Which types of cubic operator raise the lower bound

Example 1: CuH₂⁺ (triplet), in 6-31G

CuH₂⁺, linear at the metal. Its nuclei are fixed at these points, in Å:
Cu 0 0 0
H2 0 0 1.51
H3 0 0 −1.51
We keep 12 electrons in 22 localized ROHF/6-31G orbitals of the triplet, and freeze 18 core electrons. Filled in Hartree–Fock: 1 = dyz(Cu), 2 = dxz(Cu), 3 = dxy(Cu), 4 = dx²−y²(Cu), 5 = σ(H2–Cu–H3). Half filled: 6 = dz²(Cu), 7 = s(H2) − s(H3). Empty: 8 = σ*(H2–Cu–H3). Outer (empty, and beyond the valence shells): 9–20 = s, px, py, pz, px′, py′, pz′, dxy, dyz, dz², dxz, dx²−y² on Cu; 21 = s on H2; 22 = s on H3.

H is the Hamiltonian in these orbitals, defined by its integrals rounded to doubles, and E₀ is its lowest triplet energy, in this finite basis and not the continuum. Energies are in millihartree, measured from the Hartree–Fock energy, rounded to −1639.38810 hartree. Hartree–Fock means the solution that our iterations reach, which need not be the lowest. Bounds are proved, rounding errors included, and other numbers are only computed. The bounds are rounded outwards, and the windows between them come from the printed numbers, as do percentages. A solve can stop short of its optimum, usually by under 0.1 millihartree, so two solves of the same program can differ slightly.

A lower bound L comes from a semidefinite program that writes H − L as a sum of squares, plus terms that vanish at this electron number and spin. The P, Q and G conditions supply the squares O†O in which O is a sum of terms a_p a_q (P), of terms a†_p a†_q (Q), or of terms a†_p a_q and a constant (G). The T2′ condition supplies (C + u)†(C + u) + (C + v)(C + v)†, whose three-body parts cancel. Here C is a sum of cubic terms a†_p a_q a_r, and u and v are sums of single annihilators. We take the state with S_z = S, and use the terms of T2′ that change S_z by ½. The dual program minimizes the energy over one- and two-electron density matrices that give the vanishing terms a zero mean and no allowed square a negative one. No real state need have these relaxed density matrices. A square's mean is a quadratic form in its coefficients, so each condition says that this form's matrix has no negative eigenvalue. To write it, we normal-order the terms with respect to Hartree–Fock, and count distinct products of spin-orbital operators as orthonormal.

An upper bound comes from a trial state, for which we try two or more choices of orbitals and starting point, suggested by a rough solve with T2′, and keep the most promising. Apart from the bound, we compute the state's second-order perturbation correction, from a random sample of its terms if there are too many to sum.

A selected-CI trial state of about 1 million determinants in natural orbitals gives E₀ ≤ −202.5, and second-order perturbation theory would lower its energy by 0.01. P, Q and G give E₀ ≥ −232.3, so the window between the bounds is 29.8 wide.

The whole T2′ matrix has rows for 22³ = 10648 index triples pqr. It gives E₀ ≥ −203.7, a window of 1.2. We now build it up by type, with u and v ranging over all orbitals. We sort the orbitals into classes: f = 1–5 (filled); h = 6, 7 (half filled); e = 8 (empty valence); o = 9–22 (outer). A pattern such as o†fo stands for the terms a†_p a_q a_r with p in o, one of q and r in f and the other in o, and ∗ is any orbital. Each round tries adding each of several patterns, and keeps the one that gains most per new triple. We stop after 11 rounds, or sooner if we have 94% of the whole matrix's gain or fewer than three candidates.

Before trying a change, we find the lowest and the fifth-lowest eigenvalue of the enlarged T2′ matrix at the present relaxed density matrices, in thousandths. A negative eigenvalue is a violation, and any above −0.05 is shown as 0.

We consider the patterns with at most one ∗. A round's candidates are those that hold under 45% of all triples and would add something, counting as one any that would add the same triples. If that makes 20 or more, we cut them down to those that would add at least 10% to our triples, or at least 2% of all triples. If there are more than twelve candidates, we make a quick estimate of the lowest eigenvalue with each, and try the seven with the lowest ratio of that to (new triples)^0.6, and four others at random.

Round 1. We try 11 of the 65 candidates.
pattern | new triples | lowest eigenvalue | fifth
f†fe | 50 | 0 | 0
f†hh | 20 | −2.1 | 0
f†ho | 280 | 0 | 0
f†h∗ | 420 | −3.4 | −0.8
f†o∗ | 2100 | −3.8 | −1.7
h†h∗ | 168 | −1.6 | 0
h†eo | 56 | 0 | 0
e†he | 4 | 0 | 0
∗†ff | 550 | −1.5 | −0.7
∗†fh | 440 | −1.6 | 0
∗†hh | 88 | −2.1 | 0
Gains (here and below, from the unrounded bounds), largest first: ∗†ff 1.0, f†o∗ 0.62, ∗†fh 0.17, f†h∗ 0.08, h†h∗ 0.02, f†fe 0.00, f†hh 0.00, f†ho 0.00, h†eo 0.00, e†he 0.00, ∗†hh 0.00.
We add ∗†ff, which makes 550 triples and gives E₀ ≥ −231.3, a window of 28.8.

Round 2, with ∗†ff. We try 11 of the 42 candidates.
pattern | new triples | lowest eigenvalue | fifth
h†f∗ | 340 | −4.1 | −0.7
h†ho | 112 | −0.8 | −0.2
h†h∗ | 168 | −6.6 | −1.1
e†f∗ | 170 | −0.9 | −0.6
o†fh | 280 | −3.4 | −2.1
o†hh | 56 | −0.3 | −0.3
o†he | 56 | −1.0 | −0.9
o†ho | 784 | −1.1 | −0.7
∗†fh | 440 | −9.1 | −3.1
∗†hh | 88 | −1.4 | −0.5
∗†he | 88 | −1.5 | −1.0
Gains, largest first: ∗†fh 13.0, o†fh 5.7, h†h∗ 1.9, e†f∗ 0.98, ∗†he 0.86, h†f∗ 0.85, o†he 0.71, o†ho 0.57, h†ho 0.56, ∗†hh 0.35, o†hh 0.21.
We add ∗†fh, which makes 990 triples and gives E₀ ≥ −218.3, a window of 15.8.

Round 3, with ∗†ff and ∗†fh. We try 11 of the 31 candidates.
pattern | new triples | lowest eigenvalue | fifth
f†ho | 280 | −1.8 | −0.2
f†h∗ | 320 | −4.8 | −2.3
f†e∗ | 215 | −3.3 | −0.9
h†f∗ | 300 | −1.3 | −0.7
h†ho | 112 | −0.7 | −0.6
h†h∗ | 128 | −7.0 | −2.8
e†fo | 140 | −1.3 | −0.7
e†f∗ | 150 | −1.3 | −0.7
o†eo | 392 | −2.0 | −0.5
∗†fe | 220 | −2.5 | −0.6
∗†oo | 4312 | −2.5 | −1.9
Gains, largest first: ∗†oo 3.4, h†h∗ 2.4, ∗†fe 1.4, h†ho 1.3, f†h∗ 0.92, h†f∗ 0.89, o†eo 0.83, f†e∗ 0.68, f†ho 0.46, e†f∗ 0.30, e†fo 0.22.
We add h†h∗, which makes 1118 triples and gives E₀ ≥ −215.9, a window of 13.4.

Round 4, with ∗†ff, ∗†fh and h†h∗. We try 11 of the 29 candidates.
pattern | new triples | lowest eigenvalue | fifth
f†ho | 280 | −2.8 | −0.1
f†h∗ | 320 | −4.4 | −2.2
f†e∗ | 215 | −1.6 | −0.5
f†oo | 980 | −0.8 | −0.1
h†oo | 392 | −1.0 | −0.1
h†o∗ | 728 | −3.5 | −0.6
e†fo | 140 | −0.6 | −0.2
e†f∗ | 150 | −1.0 | −0.4
o†f∗ | 2100 | −2.9 | −1.5
∗†fe | 220 | −1.7 | −0.7
∗†ho | 1120 | −4.0 | −1.2
Gains, largest first: o†f∗ 3.2, ∗†ho 2.6, ∗†fe 1.4, h†o∗ 1.4, f†h∗ 0.95, f†e∗ 0.66, f†ho 0.55, e†f∗ 0.32, e†fo 0.21, h†oo 0.20, f†oo 0.18.
We add ∗†fe, which makes 1338 triples and gives E₀ ≥ −214.5, a window of 12.0.

Round 5, with ∗†ff, ∗†fh, h†h∗ and ∗†fe. We try 11 of the 23 candidates.
pattern | new triples | lowest eigenvalue | fifth
f†fo | 700 | −1.4 | −0.8
f†ho | 280 | −2.6 | −0.2
f†h∗ | 320 | −3.6 | −2.0
f†e∗ | 165 | −1.5 | −0.3
f†o∗ | 2100 | −4.9 | −1.6
h†o∗ | 728 | −2.9 | −1.0
e†oo | 196 | −0.6 | −0.1
e†o∗ | 420 | −2.1 | −0.6
o†fo | 1960 | −2.4 | −1.4
∗†fo | 3080 | −3.5 | −1.9
∗†ho | 1120 | −3.9 | −1.3
Gains, largest first: ∗†fo 4.8, f†o∗ 3.0, o†fo 2.8, ∗†ho 2.6, f†fo 1.8, h†o∗ 1.4, f†h∗ 0.98, e†o∗ 0.90, f†ho 0.58, f†e∗ 0.30, e†oo 0.14.
We add f†h∗, which makes 1658 triples and gives E₀ ≥ −213.5, a window of 11.0.

Round 6, with ∗†ff, ∗†fh, h†h∗, ∗†fe and f†h∗. We try 11 of the 18 candidates.
pattern | new triples | lowest eigenvalue | fifth
f†fo | 700 | −1.3 | −0.4
f†oo | 980 | −2.3 | −0.9
h†fo | 280 | −1.0 | −0.4
h†o∗ | 728 | −2.7 | −0.8
e†o∗ | 420 | −1.4 | −0.7
o†ho | 784 | −2.1 | −1.2
o†h∗ | 896 | −2.3 | −1.7
o†eo | 392 | −1.0 | −0.7
o†e∗ | 462 | −1.2 | −0.7
∗†fo | 3080 | −2.8 | −1.8
∗†ho | 840 | −2.3 | −1.3
Gains, largest first: ∗†fo 5.1, o†h∗ 4.2, ∗†ho 2.4, o†ho 2.1, f†fo 1.6, h†o∗ 1.5, o†e∗ 1.3, f†oo 1.0, e†o∗ 0.99, h†fo 0.80, o†eo 0.78.
We add o†h∗, which makes 2554 triples and gives E₀ ≥ −209.4, a window of 6.9.

Round 7, with ∗†ff, ∗†fh, h†h∗, ∗†fe, f†h∗ and o†h∗. We try 11 of the 14 candidates.
pattern | new triples | lowest eigenvalue | fifth
f†fo | 700 | −0.5 | −0.3
f†oo | 980 | −1.5 | −0.6
f†o∗ | 1820 | −1.7 | −0.8
h†fo | 280 | −0.7 | −0.2
h†o∗ | 728 | −1.3 | −0.2
e†o∗ | 420 | −0.4 | −0.2
o†fo | 1960 | −1.5 | −1.3
o†eo | 392 | −0.5 | −0.2
∗†fo | 3080 | −1.6 | −1.4
∗†eo | 616 | −0.6 | −0.3
∗†oo | 4312 | −2.1 | −1.1
Gains, largest first: ∗†fo 3.9, o†fo 2.7, f†o∗ 2.1, ∗†oo 1.9, f†fo 1.1, h†o∗ 0.98, ∗†eo 0.73, f†oo 0.72, e†o∗ 0.66, h†fo 0.64, o†eo 0.33.
We add h†fo, which makes 2834 triples and gives E₀ ≥ −208.7, a window of 6.2.

Round 8, with ∗†ff, ∗†fh, h†h∗, ∗†fe, f†h∗, o†h∗ and h†fo. We try 11 of the 13 candidates.
pattern | new triples | lowest eigenvalue | fifth
f†fo | 700 | −0.5 | −0.4
f†oo | 980 | −1.4 | −0.5
f†o∗ | 1820 | −1.6 | −0.7
h†o∗ | 448 | −0.9 | −0.1
o†fo | 1960 | −1.2 | −1.1
o†eo | 392 | −0.4 | −0.2
o†e∗ | 406 | −0.4 | −0.2
o†oo | 2744 | −0.8 | −0.5
∗†fo | 2800 | −1.3 | −1.2
∗†eo | 616 | −0.6 | −0.3
∗†oo | 4312 | −2.1 | −1.0
Gains, largest first: ∗†fo 3.2, o†fo 2.5, f†o∗ 2.1, ∗†oo 2.0, f†fo 1.1, o†oo 1.1, f†oo 0.71, ∗†eo 0.64, h†o∗ 0.34, o†e∗ 0.34, o†eo 0.31.
We add f†fo, which makes 3534 triples and gives E₀ ≥ −207.6, a window of 5.1.

Round 9, with ∗†ff, ∗†fh, h†h∗, ∗†fe, f†h∗, o†h∗, h†fo and f†fo.
pattern | new triples | lowest eigenvalue | fifth
f†oo | 980 | −1.0 | −0.5
f†o∗ | 1120 | −1.0 | −0.6
h†oo | 392 | −0.2 | 0
h†o∗ | 448 | −0.8 | −0.1
e†o∗ | 420 | −0.4 | −0.2
o†fo | 1960 | −1.0 | −0.7
o†eo | 392 | −0.4 | −0.1
o†e∗ | 406 | −0.4 | −0.1
o†oo | 2744 | −0.6 | −0.3
∗†fo | 2100 | −1.0 | −0.7
∗†eo | 616 | −0.5 | −0.2
∗†oo | 4312 | −1.5 | −1.0
Gains, largest first: ∗†fo 2.1, o†fo 2.0, ∗†oo 1.7, f†o∗ 0.97, o†oo 0.74, f†oo 0.69, ∗†eo 0.65, e†o∗ 0.54, h†o∗ 0.30, o†e∗ 0.30, o†eo 0.26, h†oo 0.13.
We add e†o∗, which makes 3954 triples and gives E₀ ≥ −207.1, a window of 4.6.

Round 10, with ∗†ff, ∗†fh, h†h∗, ∗†fe, f†h∗, o†h∗, h†fo, f†fo and e†o∗.
pattern | new triples | lowest eigenvalue | fifth
f†oo | 980 | −0.8 | −0.6
f†o∗ | 1120 | −0.9 | −0.6
h†oo | 392 | −0.2 | 0
h†o∗ | 448 | −0.6 | −0.1
o†fo | 1960 | −0.7 | −0.6
o†eo | 392 | −0.3 | −0.1
o†e∗ | 406 | −0.3 | −0.1
o†oo | 2744 | −0.5 | −0.2
∗†eo | 588 | −0.4 | −0.1
∗†oo | 4116 | −1.1 | −0.9
Gains, largest first: o†fo 1.8, ∗†oo 1.6, f†o∗ 0.92, f†oo 0.73, o†oo 0.61, ∗†eo 0.44, h†o∗ 0.28, o†e∗ 0.28, o†eo 0.26, h†oo 0.14.
We add o†fo, which makes 5914 triples and gives E₀ ≥ −205.2, a window of 2.7.

So 56% of the triples gain 27.1 of the possible 28.6, or 95%.

Example 2: CuH₂ (doublet), in 6-31G

The definitions and methods carry over from above, with every symbol now referring to this example.

CuH₂, bent to 120°. Its nuclei are fixed at these points, in Å:
Cu 0 0 0.049
H2 0 1.308 −0.706
H3 0 −1.308 −0.706
We keep 13 electrons in 22 localized ROHF/6-31G orbitals of the doublet, and freeze 18 core electrons. Filled in Hartree–Fock: 1 = d(Cu), 2 = dxz(Cu), 3 = dxy(Cu), 4 = d′(Cu), 5 = σ(Cu–H2), 6 = σ(Cu–H3). Half filled: 7 = dyz(Cu). Empty: 8 = σ*(H2–Cu–H3). Outer (empty, and beyond the valence shells): 9–20 = s, px, py, pz, px′, py′, pz′, dxy, dyz, dz², dxz, dx²−y² on Cu; 21 = s on H2; 22 = s on H3.

H is the Hamiltonian in these orbitals, defined by its integrals rounded to doubles, and E₀ is its lowest doublet energy, in this finite basis and not the continuum. Energies are in millihartree, measured from the Hartree–Fock energy, rounded to −1639.73322 hartree.

A selected-CI trial state of about 500,000 determinants in natural orbitals gives E₀ ≤ −205.8, and second-order perturbation theory would lower its energy by 0.64. P, Q and G give E₀ ≥ −249.6, so the window between the bounds is 43.8 wide.

The whole T2′ matrix has rows for 22³ = 10648 index triples pqr. It gives E₀ ≥ −208.6, a window of 2.8. We now build it up by type, with u and v ranging over all orbitals. We sort the orbitals into classes: n = 1–4 (filled, on one atom); f = 5, 6 (other filled); h = 7 (half filled); e = 8–22 (empty). A pattern such as e†ne stands for the terms a†_p a_q a_r with p in e, one of q and r in n and the other in e, and ∗ is any orbital.

We consider the patterns with at most one ∗.

Round 1. We try 11 of the 64 candidates.
pattern | new triples | lowest eigenvalue | fifth
n†nh | 32 | 0 | 0
f†f∗ | 168 | −2.5 | 0
f†e∗ | 870 | −6.9 | −1.6
h†he | 30 | 0 | 0
e†nf | 240 | 0 | 0
e†ne | 1800 | −4.3 | −2.7
e†n∗ | 2400 | −4.5 | −2.9
e†h∗ | 645 | −1.9 | −0.3
∗†nf | 352 | −0.2 | 0
∗†ne | 2640 | −4.4 | −2.9
∗†fe | 1320 | −5.7 | −1.3
Gains (here and below, from the unrounded bounds), largest first: e†n∗ 4.2, ∗†ne 2.8, e†ne 2.0, ∗†fe 0.79, e†h∗ 0.41, f†e∗ 0.39, f†f∗ 0.02, n†nh 0.00, h†he 0.00, e†nf 0.00, ∗†nf 0.00.
We add e†n∗, which makes 2400 triples and gives E₀ ≥ −245.3, a window of 39.5.

Round 2, with e†n∗. We try 11 of the 20 candidates.
pattern | new triples | lowest eigenvalue | fifth
n†ne | 480 | −0.7 | −0.5
n†f∗ | 336 | −2.5 | −1.4
f†n∗ | 320 | −2.2 | −1.6
f†ee | 450 | −3.1 | −0.4
f†e∗ | 870 | −9.5 | −3.7
h†ee | 225 | −0.3 | −0.2
e†fe | 900 | −4.1 | −2.1
e†f∗ | 1020 | −6.1 | −4.5
e†he | 450 | −1.6 | −0.9
∗†ne | 840 | −2.0 | −1.4
∗†fe | 1320 | −8.6 | −3.8
Gains, largest first: e†f∗ 7.3, ∗†fe 6.7, f†e∗ 6.3, f†n∗ 4.3, ∗†ne 3.4, e†fe 3.0, n†ne 1.4, n†f∗ 1.4, e†he 1.4, f†ee 0.37, h†ee 0.12.
We add f†n∗, which makes 2720 triples and gives E₀ ≥ −241.0, a window of 35.2.

Round 3, with e†n∗ and f†n∗. We try 11 of the 18 candidates.
pattern | new triples | lowest eigenvalue | fifth
n†ne | 480 | −1.1 | −0.5
n†n∗ | 640 | −4.5 | −1.9
n†f∗ | 336 | −4.0 | −1.7
f†ee | 450 | −4.6 | −0.8
f†e∗ | 630 | −9.7 | −3.9
h†ee | 225 | −0.4 | −0.2
h†e∗ | 435 | −1.5 | −0.7
e†fe | 900 | −5.8 | −2.9
e†f∗ | 1020 | −8.6 | −5.7
∗†ne | 600 | −1.5 | −0.6
∗†fe | 1320 | −9.8 | −4.8
Gains, largest first: e†f∗ 9.9, ∗†fe 8.6, f†e∗ 5.4, e†fe 3.9, n†n∗ 3.2, n†f∗ 1.8, h†e∗ 1.5, ∗†ne 1.5, n†ne 1.2, f†ee 0.69, h†ee 0.17.
We add e†f∗, which makes 3740 triples and gives E₀ ≥ −231.1, a window of 25.3.

Round 4, with e†n∗, f†n∗ and e†f∗. We try 11 of the 16 candidates.
pattern | new triples | lowest eigenvalue | fifth
n†n∗ | 640 | −4.4 | −2.4
n†ee | 900 | −1.8 | −1.0
f†ee | 450 | −4.0 | −1.2
f†e∗ | 630 | −8.3 | −3.5
h†e∗ | 435 | −3.4 | −1.2
e†he | 450 | −2.9 | −1.7
e†h∗ | 465 | −3.4 | −1.7
e†ee | 3375 | −5.8 | −2.9
∗†ne | 600 | −2.8 | −1.5
∗†fe | 420 | −4.4 | −2.4
∗†he | 660 | −4.8 | −3.4
Gains, largest first: f†e∗ 5.8, ∗†fe 4.8, ∗†he 4.8, e†ee 4.7, n†n∗ 4.5, e†h∗ 3.1, ∗†ne 2.8, h†e∗ 2.6, e†he 2.1, f†ee 1.2, n†ee 1.1.
We add ∗†fe, which makes 4160 triples and gives E₀ ≥ −226.3, a window of 20.5.

Round 5, with e†n∗, f†n∗, e†f∗ and ∗†fe. We try 11 of the 13 candidates.
pattern | new triples | lowest eigenvalue | fifth
n†n∗ | 640 | −2.8 | −2.0
n†ee | 900 | −1.0 | −0.5
n†e∗ | 1500 | −2.6 | −1.6
f†ee | 450 | −4.1 | −1.3
f†e∗ | 510 | −4.4 | −1.5
h†ee | 225 | −0.4 | −0.1
h†e∗ | 375 | −2.6 | −0.7
e†he | 450 | −2.5 | −1.2
e†h∗ | 465 | −3.1 | −1.5
e†ee | 3375 | −3.5 | −1.9
∗†he | 660 | −4.0 | −2.7
Gains, largest first: ∗†he 3.9, n†n∗ 3.6, e†ee 3.5, n†e∗ 3.3, e†h∗ 2.9, f†e∗ 2.1, e†he 1.9, h†e∗ 1.6, f†ee 1.2, n†ee 0.78, h†ee 0.25.
We add e†h∗, which makes 4625 triples and gives E₀ ≥ −223.4, a window of 17.6.

Round 6, with e†n∗, f†n∗, e†f∗, ∗†fe and e†h∗.
pattern | new triples | lowest eigenvalue | fifth
n†ne | 480 | −1.1 | −0.6
n†n∗ | 640 | −2.5 | −1.7
n†ee | 900 | −0.9 | −0.3
n†e∗ | 1500 | −2.1 | −1.4
f†ee | 450 | −3.3 | −1.0
f†e∗ | 510 | −3.5 | −1.2
h†ee | 225 | −0.3 | −0.1
h†e∗ | 375 | −1.5 | −0.6
e†ee | 3375 | −2.7 | −1.4
∗†ne | 600 | −1.4 | −0.7
Gains, largest first: n†n∗ 3.3, n†e∗ 3.1, e†ee 3.0, f†e∗ 2.1, ∗†ne 2.1, n†ne 1.6, h†e∗ 1.4, f†ee 1.2, n†ee 0.87, h†ee 0.23.
We add n†n∗, which makes 5265 triples and gives E₀ ≥ −220.1, a window of 14.3.

Round 7, with e†n∗, f†n∗, e†f∗, ∗†fe, e†h∗ and n†n∗.
pattern | new triples | lowest eigenvalue | fifth
n†ee | 900 | −0.9 | −0.3
n†e∗ | 1020 | −1.3 | −0.8
f†ee | 450 | −3.2 | −0.6
f†e∗ | 510 | −3.4 | −0.8
h†ee | 225 | −0.2 | −0.1
h†e∗ | 375 | −1.2 | −0.4
e†ee | 3375 | −2.1 | −1.2
Gains, largest first: e†ee 2.9, f†e∗ 1.9, n†e∗ 1.6, h†e∗ 1.3, f†ee 1.1, n†ee 0.83, h†ee 0.23.
We add f†e∗, which makes 5775 triples and gives E₀ ≥ −218.1, a window of 12.3.

Round 8, with e†n∗, f†n∗, e†f∗, ∗†fe, e†h∗, n†n∗ and f†e∗.
pattern | new triples | lowest eigenvalue | fifth
n†ee | 900 | −2.0 | −0.5
n†e∗ | 1020 | −2.5 | −0.9
h†ee | 225 | −0.2 | −0.1
h†e∗ | 375 | −0.8 | −0.5
e†ee | 3375 | −1.5 | −1.0
Gains, largest first: e†ee 3.2, n†e∗ 1.9, h†e∗ 1.2, n†ee 1.2, h†ee 0.25.
We add h†e∗, which makes 6150 triples and gives E₀ ≥ −216.9, a window of 11.1.

Round 9, with e†n∗, f†n∗, e†f∗, ∗†fe, e†h∗, n†n∗, f†e∗ and h†e∗.
pattern | new triples | lowest eigenvalue | fifth
n†ee | 900 | −2.1 | −0.7
n†e∗ | 1020 | −2.6 | −0.9
e†ee | 3375 | −1.5 | −1.1
Gains, largest first: e†ee 2.8, n†e∗ 2.1, n†ee 1.4.
We add n†e∗, which makes 7170 triples and gives E₀ ≥ −214.9, a window of 9.1.

So 67% of the triples gain 34.7 of the possible 41.0, or 85%.